Exactly solvable pieces for the spin-3/2 Heisenberg model on a partly bond-decorated Cairo pentagonal lattice, J = (1, 1/4)

Spins 3/2 sit on the infinite Cairo pentagonal lattice with an extra site on each bond of one kind. Its 2D cell has eight sites (A1, A2, B1 to B4, C1, C2), and B4(0,1) is B4 shifted by (0,1) cells. Each cell's twelve bonds form two symmetry classes:
class 1, J₁ = 1: A1–B1, A1–B2, A1–B3, A1–B4(0,1), A2–B1, A2–B2(−1,−1), A2–B3(−1,0), A2–B4 (original bonds, making a connected net)
class 2, J₂ = 1/4: B1–C1, B2–C1(1,0), B3–C2, B4–C2 (making three-site paths)
H = Σ J Sᵢ·Sⱼ counts each bond once, with ħ = 1. Bound the ground-state energy per site, e.

Decimal bounds are rounded outwards (lower ones down, upper ones up). Gaps and percentages come from the printed numbers.

Let cₖ be the mean of ⟨S·S⟩ over class k. The classes have 1 and 1/2 bonds per site, so e = c₁ + (1/8)c₂. An operator inequality on a small piece, averaged over its symmetry copies, constrains c₁ and c₂ in any state. Minimizing e under such constraints gives a lower bound. A piece's sites are numbered as listed, and a sum of spins shares its letter with its quantum number.

Single bonds allow −15/4 ≤ c₁, c₂ ≤ 9/4, so e ≥ −135/32, with the optimum c = (−15/4, −15/4).

Stars.
(a) On the three-arm star {B1, A1, A2, C1}, K = S₂+S₃+S₄ and T = S₁+K give S₁·K = (1/2)T(T+1) − (1/2)K(K+1) − 15/8, with minimum −33/4 at (K, T) = (9/2, 3) (next −27/4 at (7/2, 2), then −21/4 at (5/2, 1)). Its bonds 1–2, 1–3 (class 1) and 1–4 (class 2) give 2c₁ + c₂ ≥ −33/4, which the last optimum's −45/4 violates.
(b) On the four-arm star {A1, B1, B2, B3, B4(0,1)}, K = S₂+S₃+S₄+S₅ and T = S₁+K give S₁·K = (1/2)T(T+1) − (1/2)K(K+1) − 15/8, with minimum −21/2 at (K, T) = (6, 9/2) (next −9 at (5, 7/2), then −15/2 at (4, 5/2)). Its four bonds of class 1 give 4c₁ ≥ −21/2, which the last optimum's −15 violates.
By (a) and (b), e = (1/8)(2c₁ + c₂) + (3/16)(4c₁) ≥ −33/32 − 63/32 = −3, now at c = (−21/8, −3).

Trial states give upper bounds.
Put B1, B2, B3 and B4 down and A1, A2, C1 and C2 up in every cell. Then 8 of 8 and 4 of 4 bonds are antiparallel, so c = (−9/4, −9/4) and e ≤ −81/32 = −2.53125.
On each antiparallel bond, with i up and j down, now apply exp(−2iθ SˣᵢSʸⱼ), and write s = sin θ, u = cos θ. These gates commute, and a partner of spin S shortens a site's mean spin by u^(2S). Summing 2S over a site's partners gives m = 12 (A1, A2), 9 (B1, B2, B3, B4) and 6 (C1, C2). With g = uᵐ⁻¹, a gated bond's ⟨S·S⟩ is multiplied by gᵢgⱼ + s(gᵢ + gⱼ):
  c₁ = −(9/4)u¹⁹ − (9/4)su⁸ − (9/4)su¹¹
  c₂ = −(9/4)u¹³ − (9/4)su⁵ − (9/4)su⁸
At s = 0.1, c ≈ (−2.4741, −2.5433) and e ≤ −2.7920.

Each row keeps the pieces above it, except in the last column. Gaps run from the exact fractions above to the −2.7920 of the gated state, relative to its magnitude.
pieces added | inequalities kept for these pieces (the strongest for each left side) | e ≥ | gap | e ≥ from these and single bonds
single bonds | 4 | −4.2188 | 51% | −4.2188
stars | 4 | −3.0000 | 7.4% | −3.0000
Of the inequalities kept in all rows together, two aren't printed above, as no bound in the table needs them.

So −3.0000 ≤ e ≤ −2.7920. The gated state leaves slack 0.7585 in (a) and 0.6036 in (b). Multiplied by 1/8 and 3/16, that is 46% and 54% of the gap of 0.2080. With e ≤ −2.7920, the inequalities above force −2.625 ≤ c₁ ≤ −2.347; −3.555 ≤ c₂ ≤ −1.336. Separable pairs have c₁ ≥ −9/4, so there are entangled bonds in class 1.